Proving the ground-state spin of a seven-site cluster with 16 bonds as the repulsion varies

The seven sites have one orbital each, and the 16 bonds are 1–2–3–4–5–6, 1–4, 1–6, 1–7, 2–5, 2–6, 2–7, 3–6, 3–7, 4–6, 4–7 and 5–7. The Hamiltonian is H = −t Σ hᵢⱼ + U Σ nᵢ↑nᵢ↓, where hᵢⱼ = Σσ (c†ᵢσ cⱼσ + h.c.) hops along a bond. Here t = 1, so energies are in units of t.

E(S) is the finite model's lowest energy with eight electrons and total spin S. Which spin is lowest at each point of 6 ≤ U ≤ 24?

Lower bounds are rounded down, intervals where the spin is proved are rounded inwards, and those that contain a crossing outwards. Percentages come from the printed intervals.

The one-electron levels are −4.606, 0 (four times), 2 and 2.606, so eight free electrons leave an open shell, with six in the four orbitals at 0. Values on a grid prove nothing in between, but each E is a minimum of functions linear in U, and so is concave. It therefore lies above the chord through any two lower bounds, between their points, and below the straight line ⟨H(U)⟩ of any one trial state, whose slope is that state's number of doubly occupied sites. The lower bounds below come from verified Cholesky factorizations (the numbers of multiplets are 588 for S = 1, 140 for S = 2 and seven for S = 3; 0.9 s in all), and the lines from the lowest state at each point, rounded upwards.

U | E(1) ≥ | line above E(1) | E(2) ≥ | line above E(2) | E(3) ≥ | line above E(3) | other spins ≥
6 | 0.4952 | −7.2801 + 1.296U | 0.8805 | −5.9299 + 1.1351U | 1.3944 | −4.6055 + 1.0001U | 0.7737
9 | 4.1432 | −6.2541 + 1.1553U | 4.1695 | −5.4439 + 1.0682U | 4.3944 | −4.6055 + 1.0001U | 4.4350
9.4 | 4.6030 | −6.1486 + 1.1438U | 4.5957 | −5.3969 + 1.0631U | 4.7944 | −4.6055 + 1.0001U | 4.8962
12 | 7.4901 | −5.392 + 1.0736U | 7.3268 | −5.1563 + 1.0403U | 7.3944 | −4.6055 + 1.0001U | 7.8034
14.5 | 10.1435 | −5.0979 + 1.0512U | 9.9111 | −4.9975 + 1.0282U | 9.8944 | −4.6055 + 1.0001U | 10.5018
24 | 19.9406 | −4.5179 + 1.0192U | 19.5758 | −4.6799 + 1.0107U | 19.3944 | −4.6055 + 1.0001U | 20.3897

The lines above E(1) from U = 6 and 9 meet at U ≈ 7.2921, at a height of 2.1705. The nearest rival chord, under E(2), is at 2.2971 there and clears both ends too, so S = 1 on that whole interval. Between U = 9 and 9.4, the chord under E(2) minus the line −6.2541 + 1.1553U above E(1) goes from 0.0259 to −0.01002, which gives S = 1 from 9 up to 9.288. Between U = 9.4 and 9, the chord under E(1) minus the line −5.3969 + 1.0631U above E(2) goes from 0.00676 to −0.0278, which gives S = 2 from 9.4 down to 9.33. Between U = 14.5 and 12, the chord under E(2) minus the line −4.6055 + 1.0001U above E(3) goes from 0.01515 to −0.0689, which gives S = 3 from 14.5 down to 14.05. The points were chosen one at a time, each near the middle of a long stretch that was still open. Using every interval's chords and the lines from its two ends, they decide this much:

point added | proved | share of the range left open
6 and 24 | S = 1 on (6, 7.34); S = 3 on (19.36, 24) | 67%
12 | S = 1 on (6, 7.73); S = 2 on (10.71, 13.66); S = 3 on (15.34, 24) | 26%
9 | S = 1 on (6, 9.25); S = 2 on (9.57, 13.66); S = 3 on (15.34, 24) | 11%
14.5 | S = 1 on (6, 9.25); S = 2 on (9.57, 13.89); S = 3 on (14.05, 24) | 2.7%
9.4 | S = 1 on (6, 9.3); S = 2 on (9.33, 13.89); S = 3 on (14.05, 24) | 1.1%

The triplet and the quintet cross somewhere in 9.30 ≤ U ≤ 9.33. At U = 9.4 their lines' slopes are 1.1438 and 1.0631, so raising U favours the quintet. The quintet and the septet cross somewhere in 13.89 ≤ U ≤ 14.05. At U = 14.5 their lines' slopes are 1.0282 and 1.0001, so raising U favours the septet.